Random isotopes in a harmonic rhombic chain: the zero-point energy

Atoms of mass 1 on the infinite rhombic chain (each hub A is linked to the next through two B sites in parallel) have one displacement x each. An A site (1/3 of all) has 4 neighbours, and a B site has 2 neighbours. A bond costs ½K(x_i − x_j)², with K = 1, and each site has a tether ½x². Independently, with probability 2/3, each A atom has its mass multiplied by 3.
Bound the quantum ground-state energy per atom, e, with ħ = 1.

Bounds and ranges, including those in percent, are rounded outwards (lower ends down, upper ends up). Gaps and other percentages come from the printed bounds.

Let ξ = 1 or 1/3 be the factor on an A atom's inverse mass, so that ξ_k = ⟨ξᵏ⟩ = 5/9, 11/27, 29/81, 83/243. With D the force-constant matrix in mass-weighted coordinates, e = ½ tr √D per atom. This is 0.924716 to 0.924717 if every ξ = 1, and 0.773336 to 0.773337 if every ξ = 1/3. It is jointly concave in the ξ's and, as a trace norm, jointly convex in their square roots. By Jensen's inequality, the uniform crystal with ξ = 5/9 gives e ≤ 0.83309, and that with ξ = 0.5158 ≤ ⟨√ξ⟩² gives e ≥ 0.82338. With Φ the force constants, D has the spectrum of D′ = √Φ M⁻¹ √Φ, which is linear in the ξ's. Raising one ξ lowers D′^(−1/2), and with it the slope of e in any other, so e is also concave in the probability. Two pure domains thus give e ≥ 1/3 × 0.924716 + 2/3 × 0.773336 ≥ 0.82379.

At most μ₀ = 1 mode per atom can have ω > 0. The moments μ_k = tr Dᵏ per atom are sums over closed walks on the atoms. Staying has the weight 5/m on A and 3/m on B, and stepping along a bond −K/m. Using one A atom j times brings a factor ξ_j:
μ₁ = 2 + (5/3)ξ₁ = 79/27
μ₂ = 6 + (8/3)ξ₁ + (25/3)ξ₂ = 881/81
μ₃ = 18 + 12ξ₁ + 20ξ₂ + (125/3)ξ₃ = 11599/243
μ₄ = 54 + 48ξ₁ + (272/3)ξ₂ + (16/3)ξ₁² + (400/3)ξ₃ + (625/3)ξ₄ = 173609/729

Now 2e sums ω over the modes, and μ_k sums ω²ᵏ. By Hölder's inequality, e ≤ ½√(μ₀μ₁) ≤ 0.8553 and e ≥ ½√(μ₁³/μ₂) ≥ 0.7587. Polynomials that are nonnegative for ω ≥ 0 and have no odd power beyond ω, summed over the modes, do better:
(ω − 1.5)²(ω − 2)²(ω² + 7ω + 15.25) = ω⁶ − 15.5ω⁴ + 140.3125ω² − 257.25ω + 137.25 ≥ 0, so 514.5e ≤ 137.25μ₀ + 140.3125μ₁ − 15.5μ₂ + μ₃, or e ≤ 0.8299.
ω(ω − 1.5)²(ω − 2.5)²(316ω³ + 2528ω² + 7201ω + 7680) = 316ω⁸ − 5597ω⁶ + 36387.25ω⁴ − 129135.9375ω² + 108000ω ≥ 0, so 216000e ≥ 129135.9375μ₁ − 36387.25μ₂ + 5597μ₃ − 316μ₄, or e ≥ 0.8054.

Such polynomials with n double roots need the moments up to μ_2n, and the best roots are Gauss nodes. The moments are exact, from an expansion in the fluctuations of ξ with the listed number of terms.
n | μ_2n/μ_(2n−1) | terms | e ≥ | e ≤ | gap/upper bound | seconds from n − 1 to n
2 | 4.99 | 81 | 0.8070 | 0.8288 | 2.6% | 0.002
3 | 5.84 | 174 | 0.8201 | 0.8243 | 0.51% | 0.002
4 | 6.21 | 328 | 0.82277 | 0.82392 | 0.14% | 0.003
5 | 6.36 | 556 | 0.82350 | 0.82384 | 0.041% | 0.003
6 | 6.42 | 910 | 0.823737 | 0.823814 | 0.0093% | 0.004
8 | 6.49 | 2310 | 0.823804 | 0.823811 | 0.00085% | 0.006
In all, 0.823804 ≤ e ≤ 0.823811.

The random mixture lies 0.0008% to 0.0019% above two pure domains, so zero-point motion strictly favours demixing. At other probabilities, with n = 15:
probability | μ₁ | μ₂ | e ≥ | e ≤ | excess over domains
0.1 | 32/9 | 2171/135 | 0.909583 | 0.909584 | 0.0004% to 0.0007%
0.25 | 61/18 | 397/27 | 0.886882 | 0.886883 | 0.001% to 0.002%
0.5 | 28/9 | 335/27 | 0.849041 | 0.849042 | 0.001% to 0.002%
0.75 | 17/6 | 91/9 | 0.811192 | 0.811193 | 0.001% to 0.002%
0.9 | 8/3 | 131/15 | 0.788479 | 0.788481 | 0.0005% to 0.0009%